How a potential on C3 polarizes the rest of ClCHCHCHCHCHCH₂

C₆H₇Cl is the planar all-trans zigzag Cl–CH–CH–CH–CH–CH–CH₂, numbered 1 to 7 in that order. Its chain bonds lie in the yz plane at ±30° to +y, with the even atoms towards +z, and all its angles are 120°. It has Cl1–C2 = 1.73, C2–C3 = 1.35, C3–C4 = 1.45, C4–C5 = 1.36, C5–C6 = 1.46, C6–C7 = 1.35 and C–H = 1.09 Å. Ĥ is the Coulomb Hamiltonian of 8 π electrons (52 more are frozen) in 7 orbitals: π₁² π₂² π₃² π₄² of Hartree–Fock (RHF) in cc-pVDZ, and the 3 virtual π combinations closest to the STO-3G space. Its rounded integrals define a finite-basis problem, not the continuum one. Energies are in Eh, with totals counted from E(RHF) = −690.745 Eh. The Fock levels are π₁ −0.514 (53% on Cl1), π₂ −0.462 (26% on C5), π₃ −0.389, π₄ −0.291 (20% each on C2 and C7), π₅ 0.164 (22% each on C2 and C5), π₆ 0.299 and π₇ 0.398. Percentages are uncertified weights of orbitals on atoms and, below, of vectors in excitations i → a of the RHF determinant (only the largest are listed).

ψ is the lowest of 490 ¹A′ states (in Cs), with energy E₀. Let O_b be the number of π electrons on atom b, in Löwdin-orthogonalized projections of the valence STO-3G functions. Adding −εO_a to Ĥ, where a is C3, changes ⟨O_b⟩ by εR_b to first order. Bound R_b, first when b is C7. Bounds are rounded outwards. Widths are taken from the printed bounds; other table entries, intermediate steps and diagnostics use unrounded values.

As an exception, the self-response's ratio to the uncoupled one comes from the printed numbers. Its range is rounded outwards.

R_b = 2⟨f|K⁻¹|g⟩, where K = Ĥ − E₀, and f and g are the parts of O_aψ and O_bψ orthogonal to ψ. An untimed diagonalization, then verified, supplies ψ and the gap in K ⪰ Δ for each symmetry in which f has a part:
symmetry | states | lowest state | Δ | f consists of | ‖f‖ | ‖g‖ | ⟨f, g⟩
¹A′ | 489 | 26% π₄² → π₅² | 0.286 | 22% π₃ → π₆ and 14% π₁ → π₆ | 0.5837 | 0.561 | 0.001

For any x and y, with residuals r = f − Kx and s = g − Ky, J = ⟨f, y⟩ + ⟨x, s⟩ is off by ⟨r|K⁻¹|s⟩. As ‖2K⁻¹ − 1/Δ‖ ≤ 1/Δ, R_b lies in 2J + (⟨r, s⟩ ± ‖r‖‖s‖)/Δ (Barnsley–Robinson). With x = y = 0 this is (0.0009803 ± 0.5837×0.5610)/0.286 ≈ [−1.15, 1.15]. Taking x = f/ω, with f's mean excitation energy ω = 0.540, and y likewise, gives 0.0083 + (0.001023 ± 0.09446×0.09830)/0.286 ≈ [−0.021, 0.045]. Later rows make J stationary in larger spaces: the span of O_cψ over all atoms c, or excitations of the determinant. Widths are relative to the uncertified R_b = 0.0159.
x and y | dimension | ms | 2J | centre shift | ± | R_b | relative width | R_a
x = y = 0 | 0 | 2 | 0 | 0.003 | 1.145 | [−1.15, 1.15] | 14500% | [0.00, 2.39]
x ∝ f, y ∝ g | 1 | 2 | 0.0083 | 0.0036 | 0.0325 | [−0.021, 0.045] | 415% | [1.260, 1.324]
span of all O_cψ | 6 | 2 | 0.0164 | −0.0004 | 0.0076 | [0.008, 0.024] | 101% | [1.288, 1.307]
singles | 12 | 4 | 0.025 | −0.012 | 0.421 | [−0.41, 0.44] | 5350% | [1.08, 1.92]
up to doubles | 90 | 5 | 0.02 | −0.006 | 0.388 | [−0.38, 0.41] | 4970% | [1.10, 1.88]
up to triples | 254 | 5 | 0.0161 | −0.0004 | 0.0208 | [−0.006, 0.037] | 270% | [1.289, 1.332]
up to quadruples | 419 | 9 | 0.016 | −0.0001 | 0.0156 | [0.000, 0.032] | 201% | [1.290, 1.324]
up to quintuples | 479 | 15 | 0.0159483 | −0.0000104 | 0.0000137 | [0.015924, 0.015952] | 0.18% | [1.295598, 1.295655]

2J is no bound off the diagonal: it is too high in the row 'singles' and too low in 'x ∝ f, y ∝ g'. The 6 vectors made from the correlated ψ give an interval 49 times narrower than the 90 excitations of the determinant.

For all atoms, beside the uncertified sum over uncoupled RHF orbitals:
b | bonds from C3 | ⟨f, g⟩ | uncoupled | x ∝ f, y ∝ g | span of all O_cψ | up to quintuples | first of all the trial spaces to fix the sign
C3 | 0 | 0.3407 | 1.431 | [1.260, 1.324] | [1.288, 1.307] | [1.295598, 1.295655] | x ∝ f, y ∝ g
C2 | 1 | −0.2667 | −1.272 | [−1.097, −1.022] | [−1.076, −1.057] | [−1.06476, −1.06464] | x ∝ f, y ∝ g
C4 | 1 | −0.0611 | −0.101 | [−0.208, −0.131] | [−0.184, −0.161] | [−0.172452, −0.172432] | x ∝ f, y ∝ g
Cl1 | 2 | −0.0123 | −0.088 | [−0.096, −0.073] | [−0.0918, −0.0828] | [−0.08740, −0.08729] | x ∝ f, y ∝ g
C5 | 2 | −0.0009 | 0.030 | [−0.027, 0.053] | [0.007, 0.031] | [0.019366, 0.019392] | span of all O_cψ
C6 | 3 | −0.0007 | −0.003 | [−0.032, 0.020] | [−0.015, 0.001] | [−0.006468, −0.006437] | up to quintuples
C7 | 4 | 0.0010 | 0.005 | [−0.021, 0.045] | [0.008, 0.024] | [0.015924, 0.015952] | span of all O_cψ

Alternation of the sign with the number of bonds provably fails at Cl1. By the best bounds on R_a, the self-response is 0.90 to 0.91 times the uncoupled one.